Moment hierarchy for the spin-1/2 XYZ model in a field on the checkerboard lattice, J = (1, 1), η = 0.8, Δ = −0.3, h = 0.8

Spins 1/2 with Pauli matrices X, Y, Z sit on the infinite checkerboard lattice (a square lattice with both diagonals in every other square). Its 2D cell has two sites (A1, A2), and A2(1,0) is A2 shifted by (1,0) cells. Each cell's six bonds form two symmetry classes:
class 1, J₁ = 1: A1–A2, A1–A2(1,0), A1–A2(0,1), A1–A2(1,1) (making a connected net)
class 2, J₂ = 1: A1–A1(0,1), A2–A2(1,0) (making chains)
H = Σ J (XᵢXⱼ + η YᵢYⱼ + Δ ZᵢZⱼ) − h Σ Zᵢ counts each bond once, with η = 0.8, Δ = −0.3 and h = 0.8. Bound the ground-state energy per site, e.

Bounds and proved ranges are rounded outwards (lower ends down, upper ends up). Gaps and percentages come from the printed numbers.

Let x₁, x₂ be the means of ⟨XX⟩ over each class, y₁, y₂ those of ⟨YY⟩ over each class, z₁, z₂ those of ⟨ZZ⟩ over each class and m that of ⟨Z⟩ over the sites. Then e = 2x₁ + x₂ + 1.6 y₁ + 0.8 y₂ − 0.6 z₁ − 0.3 z₂ − 0.8 m. Squares give a first bound. Products are symmetrized, so that anticommuting strings cancel, and a string outside H is bounded by ±1.
Call A1 site 0 and A2, A2(1,0), A2(0,1), A2(1,1), A1(0,1), A1(0,−1) sites 1 to 6, with T₁ = X₀X₁+X₀X₂+X₀X₃+X₀X₄, T₂ = X₀X₅+X₀X₆, T₃ = Y₀Y₁+Y₀Y₂+Y₀Y₃+Y₀Y₄, T₄ = Y₀Y₅+Y₀Y₆, T₅ = Z₀Z₁+Z₀Z₂+Z₀Z₃+Z₀Z₄, T₆ = Z₀Z₅+Z₀Z₆ and T₇ = Z₀. For V = −2.49 − 0.4 T₁ − 0.4 T₂ − 0.33 T₃ − 0.33 T₄ + 0.1 T₅ + 0.1 T₆ + T₇,
  0 ≤ V² = 6.2001 + 1.992 T₁ + 1.992 T₂ + 1.6434 T₃ + 1.6434 T₄ − 0.498 T₅ − 0.498 T₆ − 4.98 T₇ + 0.16 T₁² + 0.32 T₁T₂ + 0.264 T₁T₃ + 0.264 T₁T₄ − 0.08 T₁T₅ − 0.08 T₁T₆ − 0.8 T₁T₇ + 0.16 T₂² + 0.264 T₂T₃ + 0.264 T₂T₄ − 0.08 T₂T₅ − 0.08 T₂T₆ − 0.8 T₂T₇ + 0.1089 T₃² + 0.2178 T₃T₄ − 0.066 T₃T₅ − 0.066 T₃T₆ − 0.66 T₃T₇ + 0.1089 T₄² − 0.066 T₄T₅ − 0.066 T₄T₆ − 0.66 T₄T₇ + 0.01 T₅² + 0.02 T₅T₆ + 0.2 T₅T₇ + 0.01 T₆² + 0.2 T₆T₇ + T₇².
On average T₁ = 4x₁, T₂ = 2x₂, T₃ = 4y₁, T₄ = 2y₂, T₅ = 4z₁, T₆ = 2z₂, T₇ = m, T₁² ≤ 12 + 4x₂, T₁T₂ ≤ 4 + 4x₁, T₁T₃ = −4z₁, T₁T₄ = 0, T₁T₅ = −4y₁, T₁T₆ = 0, T₁T₇ = 0, T₂² ≤ 4, T₂T₃ = 0, T₂T₄ = −2z₂, T₂T₅ = 0, T₂T₆ = −2y₂, T₂T₇ = 0, T₃² ≤ 12 + 4y₂, T₃T₄ ≤ 4 + 4y₁, T₃T₅ = −4x₁, T₃T₆ = 0, T₃T₇ = 0, T₄² ≤ 4, T₄T₅ = 0, T₄T₆ = −2x₂, T₄T₇ = 0, T₅² ≤ 12 + 4z₂, T₅T₆ ≤ 4 + 4z₁, T₅T₇ = 4m, T₆² ≤ 4, T₆T₇ = 2m and T₇² = 1, so 9.512 x₁ + 4.756 x₂ + 7.7648 y₁ + 3.8824 y₂ − 2.968 z₁ − 1.484 z₂ − 3.78 m ≥ −13.8937.
Multiplying by 0.2061 gives e ≥ −2.8635 + R, with the remainder R = 0.03958 x₁ + 0.01979 x₂ − 0.00033 y₁ − 0.00017 y₂ + 0.01171 z₁ + 0.00586 z₂ − 0.02095 m (rounded away from zero). Since x₁ ≥ −1, x₂ ≥ −1, y₁ ≤ 1, y₂ ≤ 1, z₁ ≥ −1, z₂ ≥ −1 and m ≤ 1, R ≥ −0.09839. So e ≥ −2.9619.

Any state bounds e from above. These repeat a unit along the given cell vectors, perhaps with commuting or disjoint gates on top, so that interval arithmetic can evaluate them on the infinite lattice.
optimized unit | repeated by | e ≤
two unentangled spins | (1,0) (0,1) | −1.7 + 10⁻⁶
two spins with 6 commuting gates exp(−iθSᶻSᶻ), one a bond, in local axes | (1,0) (0,1) | −1.7073
one 16-site cluster | (2,2) (2,−2) | −1.7066
one 16-site cluster joined by three 4-site gates | (2,−2) (1,3) | −1.7080

The matrix ⟨P†Q⟩ over any list of operators is positive semidefinite in every state. A ground state averaged over symmetries keeps its energy, so entries can be equated under translations and 8 point operations, and many vanish or coincide by spin symmetries and time reversal. Optimizing over the remaining entries, or moments, is a semidefinite program, whose dual certificate is verified in interval arithmetic. The list is centred on A1, with 1 included, and reach is the sum of an operator's sites' distances from the centre, in bonds. For example, with A1, A2, A1(0,1), A2(1,0) as sites 0 to 3, the matrix's real part includes
P \ Q | X₀ | X₁ | X₂ | iZ₀Y₂ | iZ₀Y₃
X₀ | 1 | x₁ | x₂ | y₂ | y₁
X₁ | x₁ | 1 | ⟨X₁X₂⟩ | 0 | 0
X₂ | x₂ | ⟨X₁X₂⟩ | 1 | −z₂ | 0
iZ₀Y₂ | y₂ | 0 | −z₂ | 1 | ⟨Y₂Y₃⟩
iZ₀Y₃ | y₁ | 0 | 0 | ⟨Y₂Y₃⟩ | 1

rung | operators added (how many) | moments | e ≥ | relative gap to −1.7080 | seconds
1 | X, Y, Z to reach 1 (21); H's own bond strings to reach 1 (18) | 38 | −1.7119 | 0.23% | <0.1
2 | X, Y, Z to reach 2 (69); H's own bond strings to reach 2 (36) | 221 | −1.7119 | 0.23% | 0.1
3 | other Pauli strings on bonds to reach 1 (36) | 287 | −1.7094 | 0.082% | 0.2
4 | products of spins two steps apart to reach 2 (225) | 1328 | −1.7090 | 0.059% | 2
5 | X, Y, Z to reach 4 (237); other Pauli strings on bonds to reach 2 (72); three-spin products to reach 2 (405) | 6515 | −1.7088 | 0.047% | 99
Three-spin products live on connected triples.

Starting from rung 4's −1.7090, each group of operators is either dropped or extended by one shell, and the extensions' gains were used to choose rung 5:
operators | e ≥ if dropped | next reach (how many) | moments | e ≥ if extended
X, Y, Z | −1.7091 | 3 (141) | 1956 | −1.7089
H's own bond strings | −1.7098 | 3 (90) | 1826 | −1.7090
other Pauli strings on bonds | −1.7103 | 2 (72) | 1440 | −1.7090
products of spins two steps apart | −1.7094 | not run | – | –
three-spin products | absent | 2 (405) | 1695 | −1.7089

Rung 5 raises the −2.9619 worked out above to −1.7088, with a separate certificate that isn't printed. So −1.7088 ≤ e ≤ −1.7080. Diagonalizing 16 sites with periods (2,2) (2,−2) gives an uncertified −1.7090, which the lower bound rules out for the infinite lattice. Minimizing and maximizing a mean under rung 4 and e ≤ −1.7080 bounds it too.
symmetry-averaged mean | rung 5, uncertified | best trial state | proved range
x₁ | −0.030 | −0.028 | −0.050 to −0.012
x₂ | −0.026 | −0.023 | −0.061 to 0.004
y₁ | 0.031 | 0.029 | not run
y₂ | 0.027 | 0.024 | not run
z₁ | 0.995 | 0.996 | not run
z₂ | 0.995 | 0.995 | not run
m | 0.997 | 0.997 | ≥ 0.991
XX on A1–A1(1,0) (2 steps) | 0.015 | not run | −0.019 to 0.043
XX on A1–A1(1,1) (2 steps) | 0.003 | not run | −0.021 to 0.033
XX on A1–A1(2,0) (3 steps) | −0.003 | not run | −0.054 to 0.049
XX on A1–A2(−1,−1) (3 steps) | −0.003 | not run | not run
XX on A1–A1(2,2) (4 steps) | 0.001 | not run | not run

At other values of h, rung 4 and a state with commuting gates, its repeating unit and angles chosen afresh for each row, give these bounds, beside some of the rung's uncertified means:
h | e ≥ | e ≤ | relative gap | m | XX on A1–A1(1,0)
0.2 | −1.3239 | −1.1085 | 19% | 0.13 | 0.09
0.4 | −1.3682 | −1.3081 | 4.6% | 0.31 | 0.14
0.6 | −1.5099 | −1.5076 | 0.15% | 0.99 | 0.01
1 | −1.9084 | −1.9069 | 0.079% | 1.00 | 0.01
1.2 | −2.1079 | −2.1066 | 0.062% | 1.00 | 0.01
1.6 | −2.5070 | −2.5061 | 0.036% | 1.00 | 0.01